Raising a 2-RDM bound without knowing the answer: 7 electrons in 7 orbitals of CH₃CH₂···F···SiH₃ with F 1.56 Å from C2 and 2.37 Å from Si

The reacting complex CH₃CH₂···F···SiH₃, with F 1.56 Å from C2 and 2.37 Å from Si, in a straight line. Bond lengths in Å: Si–H10, Si–H12 1.46. We keep 7 electrons in 7 delocalized ROHF/cc-pVDZ orbitals of the doublet, named by their main parts, and freeze the other 36. Filled in the mean field: 1 = σ(F–C2), 2 = σ(Si–H10) + σ(Si–H12), 3 = σ(Si–H10) − σ(Si–H12). Half filled: 4 = sp(Si). Empty: 5 = σ*(F–C2), 6 = σ*(Si–H10) − σ*(Si–H12), 7 = σ*(Si–H10) + σ*(Si–H12).

H = Σ h_pq E_pq + ½ Σ (pq|rs)(E_pq E_rs − δ_qr E_ps), where E_pq = a_p†a_q + b_p†b_q, and a and b annihilate up and down electrons. Our bounds are for this finite model, defined by these rounded integrals, with h_pq = h_qp, (pq|rs) = (qp|rs) = (rs|pq) and all others zero. Repulsion integrals under 10 were replaced by their mean field. All energies are in millihartree.
h11 = −2566, h22 = −2363, h33 = −2178, h44 = −1928, h55 = −1510, h66 = −1610, h77 = −1683, h12 = 3, h14 = 62, h15 = −265, h24 = −64, h25 = −30, h27 = −85, h36 = −10, h45 = −54, h47 = −45
(11|11) = 808, (11|22) = 165, (11|33) = 160, (11|44) = 250, (11|55) = 618, (11|66) = 183, (11|77) = 163, (22|22) = 442, (22|33) = 421, (22|44) = 316, (22|55) = 147, (22|66) = 366, (22|77) = 422, (33|33) = 422, (33|44) = 300, (33|55) = 143, (33|66) = 370, (33|77) = 402, (44|44) = 390, (44|55) = 214, (44|66) = 329, (44|77) = 309, (55|55) = 614, (55|66) = 160, (55|77) = 146, (66|66) = 377, (66|77) = 359, (77|77) = 426
(14|14) = 12, (15|15) = 172, (23|23) = 157, (24|24) = 32, (26|26) = 42, (27|27) = 72, (34|34) = 15, (36|36) = 66, (37|37) = 70, (45|45) = 18, (46|46) = 36, (47|47) = 22, (67|67) = 68
(11|12) = 33, (11|14) = 40, (11|15) = 157, (11|24) = 28, (11|25) = 10, (11|36) = 18, (11|45) = −36, (22|12) = −13, (22|14) = −19, (22|15) = 17, (22|24) = −15, (22|27) = 13, (22|36) = −32, (22|45) = 32, (22|47) = 18, (33|12) = −12, (33|14) = −18, (33|15) = 16, (33|24) = −17, (33|27) = −20, (33|36) = −39, (33|45) = 30, (33|47) = 20, (44|14) = −29, (44|15) = 35, (44|24) = 38, (44|25) = 10, (44|27) = 36, (44|36) = 37, (44|45) = 34, (55|12) = 25, (55|14) = 45, (55|15) = 12, (55|24) = 22, (55|36) = 14, (55|45) = −57, (66|12) = −10, (66|14) = −22, (66|15) = 22, (66|45) = 32, (66|47) = 10, (77|12) = −12, (77|14) = −18, (77|15) = 17, (77|24) = −19, (77|36) = −40, (77|45) = 31, (77|47) = 14
(14|45) = −11, (15|25) = 11, (15|45) = 26, (23|26) = −39, (23|34) = −18, (23|37) = −80, (23|46) = 47, (23|67) = 91, (24|27) = 11, (24|36) = 26, (24|47) = 10, (26|34) = 18, (26|37) = 44, (26|67) = −37, (27|36) = 45, (27|47) = −13, (34|37) = 16, (34|67) = −16, (36|47) = −14, (37|46) = −23, (37|67) = −60, (46|67) = 24

We want a good lower bound on the energy E of the lowest doublet, and will compare with a trial state only at the end. The variational 2-RDM (two-electron reduced density matrix) lower bound, or bootstrap, is a semidefinite program. Its unknowns are the one- and two-body moments (expectation values), and it minimizes ⟨H⟩ under conditions that the true state meets. The moments that it finds, the minimizer, need not be those of any state. They can be taken real, and averaged over spin rotations and the changes of orbitals' signs that leave H unchanged. For an open shell, averaging over rotations makes the program smaller but the bound weaker. We start with the sum rules ⟨N⟩ = 7, ⟨E_pq N⟩ = 7⟨E_pq⟩ and ⟨S²⟩ = ¾, and with ⟨O†O⟩ ≥ 0 for every O that removes two electrons (the P condition), adds two (Q) or moves one (G). At each step we try further conditions, going on to larger ones, up to a limit, if none gains much. We shortlist them by their results, and from that list keep the cheapest that gains at least nine tenths as much as the best.

For orbital 1, say, α1 = a1†a1, β1 = b1†b1, α1′ = 1 − α1, n1 = E11, m1 = 2 − n1, q1 = n1 − 1, S1 is its spin, and s1 and d1 project on single and double occupation. Numbers are computed in floating point unless they are called proved. Proved bounds are rounded outwards. Unproved energies and gains can be off by 1 in their last digit, as we round them so that they add up. Working uses the printed numbers, an expectation value given without working uses the unrounded moments, and a 0 may be a small number rounded.

Step 1. P, Q and G give −10172.804. We show a few of the moments, rounded, in units of 10⁻⁴.
moment | meaning | minimizer
n5 | electrons in σ*(F–C2) | 254
m1 | holes in σ(F–C2) | 242
m3 | holes in orbital 3 | 241
m1n5 | holes in σ(F–C2) times electrons in σ*(F–C2) | 477
n5n7 | electrons in σ*(F–C2) times electrons in orbital 7 | 364
m1n7 | holes in σ(F–C2) times electrons in orbital 7 | 347
S3·S4 | spin correlation of orbital 3 and sp(Si) | 47
S2·S4 | spin correlation of orbital 2 and sp(Si) | −39
S2·S3 | spin correlation of orbital 2 and orbital 3 | −33
E51² | a pair from σ(F–C2) to σ*(F–C2) | −2089
E72² | a pair from orbital 2 to orbital 7 | −1319
E73² | a pair from orbital 3 to orbital 7 | −1303

Erdahl's T1 condition is ⟨O†O + OO†⟩ ≥ 0 for any sum O of products of three annihilators. The three-body terms cancel. T2 is like T1, but for products of a creator followed by two annihilators. The negative eigenvalues of the whole T1 matrix, over spin orbitals, add up to −2445 in those units, with most weight on products of the orbitals 237 (6%), 356 (6%), 346 (5%) and 117 (5%). Those of T2 add up to −10569, led by 5†17 (5%), 1†35 (3%), 3†17 (3%) and 7†35 (3%).

To find the numbered tests, we scan thousands of simple inequalities at the minimizer, and pick a few that it breaks, favouring short ones with a large estimated gain.

(1) The spin of sp(Si) can couple to orbital 3 only while that holds one electron, and S3·S4 is −¾ in a singlet and ¼ in a triplet. So S3·S4 ≤ ¼ s3.
⟨¼ s3 − S3·S4⟩ = ¼(46) − 47 = −35.5, which is impossible.

(2) The spin of orbital 2 can't pair fully with orbital 3 and sp(Si) at once. They have spin j ≤ 1, and its product with a spin ½ is at least −(j + 1)/2. So S2·(S3 + S4) ≥ −s2.
⟨s2 + S2·S3 + S2·S4⟩ = 50 + (−33) + (−39) = −22, which is impossible.

(3) X = α4 + β6 + β7 − α2′ − β3′ takes integer values, so X(X − 1) ≥ 0.
⟨½X(X − 1)⟩ = ⟨α2′ + β3′ + α2′β3′ − α2′α4 − α2′β6 − α2′β7 − β3′α4 − β3′β6 − β3′β7 + α4β6 + α4β7 + β6β7⟩ = 97 + 121 + 59 − 66 − 51 − 79 − 76 − 82 − 79 + 36 + 57 + 37 = −26, which is impossible.

Braces limit O to some orbitals. Three sets in braces give the orbitals for each of O's three factors. Doublet or quartet limits O to that spin. We can ask that a few orbitals have a positive reduced density matrix, with only the electron numbers and spins that the other orbitals can complete. Its higher moments are new unknowns, shared with any other condition on those orbitals.
A condition's cost is its number of Lagrange multipliers: one for an equation or inequality, and r(r + 1)/2 for each spin block with r rows, which makes 3724 for P, Q and G. Its least eigenvalue is that of its matrix at the current minimizer, in the moments' units, with a row for each distinct product of operators. Its gain is the rise in the bound when we add it and solve again. A density matrix has a row for each allowed state. Higher moments are chosen to make the least eigenvalue as large as possible, even where kept conditions share them.
To search for good orbitals for a type of condition, we estimate the gains of many choices, solve with up to three of the most promising, and list the best. Other candidates may just take the orbitals of a numbered test. In all we solve with 15 conditions, and list 8.
condition | cost | least eigenvalue | gain
(2) alone | 1 | – | 0.032
(3) alone | 1 | – | 0.081
(1) for every choice of orbitals | 42 | – | 0.073
T1 on {2,3,4,7} | 220 | −38 | 0.577
density matrices of {2,3,4}, {2,6,7} and {4,6,7} | 315 | −4.7 | 0.756
doublet T1 on {2,7}{2,3,4}{2,3,6,7} | 378 | −50 | 1.917
T2 on {2,4,7}†{2,7}{3,6} | 378 | −49 | 0.729
T1 on {2,7}{2,3,4}{2,3,6,7} | 423 | −50 | 2.031
We keep doublet T1 on {2,7}{2,3,4}{2,3,6,7}, and the bound rises to −10170.887.

Step 2. The unit is now 10⁻⁵. From here on we mostly pick moments that have changed a lot, or that a test below depends on.
moment | meaning | last minimizer | minimizer
d6 | orbital 6 doubly occupied | 684 | 468
m1n7 | holes in σ(F–C2) times electrons in orbital 7 | 3472 | 856
n5n7 | electrons in σ*(F–C2) times electrons in orbital 7 | 3637 | 814
S6·S7 | spin correlation of orbital 6 and orbital 7 | −303 | −468
E62E73 | electrons from orbital 2 to orbital 6 and from orbital 3 to orbital 7 | −6062 | −7801

The negative eigenvalues of T1 add up to −13017, led by 257 (11%), 145 (6%), 247 (4%) and 116 (4%). Those of T2 add up to −57397, led by 5†16 (4%), 1†25 (2%), 7†16 (2%) and 5†15 (2%).

(4) X = α6 + α7 − β7 takes integer values, so X(X − 1) ≥ 0.
⟨½X(X − 1)⟩ = ⟨β7 + α6α7 − α6β7 − α7β7⟩ = 1053 + 232 − 544 − 775 = −34, which is impossible.

(5) An orbital that is empty or doubly occupied acts as a spin ½ (Anderson's pseudospin), which adding a pair flips. W = ¼[(n6 − 1)(n7 − 1) + (E67² + E76²)] is a product of the pseudospins of orbitals 6 and 7. It is ¼ or −¾ if neither is singly occupied, and otherwise 0. So W ≤ ¼(1 − s6).
⟨¼(1 − s6) − W⟩ = ⟨¼ n7 + ½ d6 − ¼ n6n7 − ½ E76²⟩ = ¼(2106) + ½(468) − ¼(1553) − ½(821) ≈ −38, which is impossible.

T2′ extends T2 by letting each of its two squares add its own single annihilators, on any of the same orbitals, to O.
We solve with 16 conditions, and list 9.
condition | cost | least eigenvalue | gain
(5) alone | 1 | – | 0.012
density matrix of {6,7} | 15 | −19 | 0.017
(4) for every choice of orbitals | 42 | – | 0.013
density matrix of {1,4,5} | 105 | −27 | 0.322
density matrices of {1,4,5}, {1,5,6}, {2,6,7} and {3,6,7} | 420 | −53 | 0.585
T1 on {2,7}{2,3,4}{2,3,6,7} | 423 | −84 | 0.114
T2 on {1,2,4,5,6}†{1,5}{4,5} | 750 | −346 | 0.250
T2′ on {1,2,5,6}†{1,5}{4,5} | 819 | −341 | 0.282
T1 on {2,3,4,6,7} | 875 | −305 | 1.136
The last addition has cut the gain of T1 on {2,7}{2,3,4}{2,3,6,7} from 2.031 to 0.114. We keep T1 on {2,3,4,6,7}, and the bound rises to −10169.751.

Step 3. The unit is now 10⁻⁴.
moment | meaning | last minimizer | minimizer
m1q4 | holes in σ(F–C2) times excess electrons in sp(Si) | 33 | 37
m3n5 | holes in orbital 3 times electrons in σ*(F–C2) | 174 | 296
n5n7 | electrons in σ*(F–C2) times electrons in orbital 7 | 81 | 162
n6n7 | electrons in orbital 6 times electrons in orbital 7 | 155 | 92
E63² | a pair from orbital 3 to orbital 6 | −1094 | −1170

The negative eigenvalues of T1 add up to −994, led by 145 (8%), 355 (6%), 125 (5%) and 116 (5%). Those of T2 add up to −4852, led by 1†35 (5%), 5†16 (5%), 5†15 (3%) and 1†15 (3%).

(6) This tests the amplitude for moving an electron from σ(F–C2) to σ*(F–C2) with the T1 operators u = a1b4a5, v = a1a5b5 and w = a1b1a4, writing (u,v) for ⟨u†v + vu†⟩.
(u,u) = ⟨α1β4α5 + α1′β4′α5′⟩ = ⟨α1′ − α1′β4 − α1′α5 + β4α5⟩ = 122 − 73 − 121 + 69 = −3, which is already impossible
(v,v) = ⟨α1α5β5 + α1′α5′β5′⟩ = ⟨α1′ − α1′α5 − α1′β5 + α5β5⟩ = 122 − 121 − 119 + 126 = 8
(w,w) = ⟨α1β1α4 + α1′β1′α4′⟩ = ⟨α4 + α1′β1′ − α1′α4 − β1′α4⟩ = 5001 + 113 − 68 − 73 = 4973
(u,v) = ⟨b5†b4α1′ − b5†b4α5⟩ = 0 − 4 = −4
(u,w) = ⟨a5†b4†b1a4⟩ = 127
(v,w) = ⟨−a5†b5†b1a4⟩ = 139
For O = 20u + 10v − w, (O,O) = 400(−3) + 100(8) + 4973 + 400(−4) − 40(127) − 20(139) = −4887, which is impossible.

(7) X = α4 + α6 + α7 − α2′ − α3′ takes integer values, so X(X − 1) ≥ 0.
⟨½X(X − 1)⟩ = ⟨α2′ + α3′ + α2′α3′ − α2′α4 − α2′α6 − α2′α7 − α3′α4 − α3′α6 − α3′α7 + α4α6 + α4α7 + α6α7⟩ = 77 + 116 + 11 − 46 − 29 − 50 − 59 − 60 − 60 + 41 + 47 + 7 = −5, which is impossible.

We solve with 26 conditions, and list 12. From a long list like this one we also drop some at random, but never the best of all.
condition | cost | least eigenvalue | gain
(7) alone | 1 | – | 0.061
(6) with any coefficients | 6 | −11 | 0.083
T1 on {1}{1,5}{4,5} | 16 | −19 | 0.156
T2′ on {4,5}†{1,5}{1,4,5} | 274 | −25 | 0.195
density matrices of {1,4,5}, {1,5,6}, {2,6,7} and {3,6,7} | 420 | −4.6 | 0.437
T1 on {1,2,6}{4,5,6}{1,2,4,5} | 721 | −38 | 0.337
density matrix of {1,2,4,5} | 943 | −1.1 | 0.575
density matrices of {1,2,4,5} and {1,4,5,6} | 1886 | −1.4 | 0.714
T2 on {1,2,3,4,5,6}†{1,5}{3,4,5} | 2676 | −61 | 0.423
T1 on {1,2,4,5,6,7} | 2695 | −40 | 0.437
T2′ on {1,2,3,4,5}†{1,5}{1,3,4,5} | 2810 | −147 | 0.612
all of T1 | 6958 | −46 | 0.601
We keep the density matrices of {1,2,4,5} and {1,4,5,6}, and the bound rises to −10169.037.

Step 4.
moment | meaning | last minimizer | minimizer
m1n6 | holes in σ(F–C2) times electrons in orbital 6 | 213 | 8
n5n6 | electrons in σ*(F–C2) times electrons in orbital 6 | 218 | 13
S1·S2 | spin correlation of σ(F–C2) and orbital 2 | −14 | −2
S1·S7 | spin correlation of σ(F–C2) and orbital 7 | 0 | 6
E72E63 | electrons from orbital 2 to orbital 7 and from orbital 3 to orbital 6 | −726 | −736

The negative eigenvalues of T1 add up to −420, led by 356 (13%), 247 (12%), 346 (11%) and 157 (11%). Those of T2 add up to −1874, led by 4†15 (3%), 5†45 (3%), 5†27 (3%) and 5†15 (3%).

(8) Let T = S1 + S5, the spin of σ(F–C2) and σ*(F–C2), and R = S − T. They must couple to spin ½, so T·S = ½(S² + T² − R²) is 0 if T² = 0, and otherwise has these ranges: T² = ¾, −¼ to ¾; T² = 2, −½ to 1. So T² − T·S ≥ 0.
⟨T·R⟩ = ⟨S1·S2 + S1·S3 + S1·S4 + S1·S6 + S1·S7 + S2·S5 + S3·S5 + S4·S5 + S5·S6 + S5·S7⟩ = −2 + 2 + (−7) + 0 + 6 + 0 + 1 + 2 + 0 + 4 = 6
With T·S = T² + T·R, ⟨T² − T·S⟩ = ⟨−T·R⟩ = −6, which is impossible.

We solve with 9 conditions, and list 8.
condition | cost | least eigenvalue | gain
(8) alone | 1 | – | 0.023
density matrices of {1,3,5}, {1,5,7}, {3,4,5} and {4,5,7} | 420 | −2.4 | 0.042
T1 on {1,2,3}{4,6,7}{1,2,3,4,5,7} | 2793 | −21 | 0.038
T2′ on {1,2,3,4,5}†{1,5}{1,3,4,5} | 2810 | −49 | 0.048
all of T1 | 6958 | −22 | 0.150
T2 on {1,2,3,5,7}†{2,3,4,7}{2,3,4,5,7} | 8535 | −32 | 0.030
T2 on {1,2,3,4,5,7}†{3,4,5,7}{1,2,3,4,5,7} | 22098 | −41 | 0.099
T2′ on {1,2,3,4,5,7}†{3,4,5,7}{1,2,3,4,7} | 23271 | −51 | 0.135
We keep all of T1, and the bound rises to −10168.887.

We stop here, as the conditions' gains have become small next to their total so far.

How much is still missing? The bound has risen by 3.917, while the sum of T2's negative eigenvalues, in units of 10⁻⁴, has gone from −10569 to −262. But that sum can't see what T2 itself misses, so a small one doesn't mean a small gap. To know, we need an upper bound.
A configuration lists the number of electrons in each orbital. The upper bound comes from a trial state, here the lowest doublet eigenvector, at −10168.314. Its main configurations, with their weights rounded down, are 2221000 96.8%, 0221200 1.0%, 2111011 0.57%, 2201002 0.31%, 2201020 0.30%, 2021002 0.24%. So the gap was 4.490 and is now 0.573, with 87% of it closed.

These four additions cost 10097. Leaving out each addition in turn would lose 0.000, 0.000, 0.263 and 0.150. So T1 on {2,3,4,6,7}, for one, could now be dropped. For comparison, P, Q and G would leave 0.836 with all of T1 at a cost of 6958, or 0.057 with all of T2′ at a cost of 74781.

For the member of the multiplet with Sz = S, which S₊ annihilates, instead of the average over rotations, P, Q and G alone would cost 10675 and leave an energy gap of 1.873.

For the conditions that we kept, the Lagrange multipliers write H as a constant plus terms with nonnegative expectation values (a sum-of-squares certificate, too long to print). Rounding them and the trial state, checking in exact arithmetic and rounding the result outwards proves −10168.888 ≤ E ≤ −10168.313.
Evaluating the certificate in the trial state shows where the remaining gap is, rounded so as to add up: 0.005 in P, 0.027 in Q, 0.119 in G, 0.016 in the density matrices of {1,2,4,5} and {1,4,5,6} and 0.406 in all of T1. The other conditions have under 0.001 each.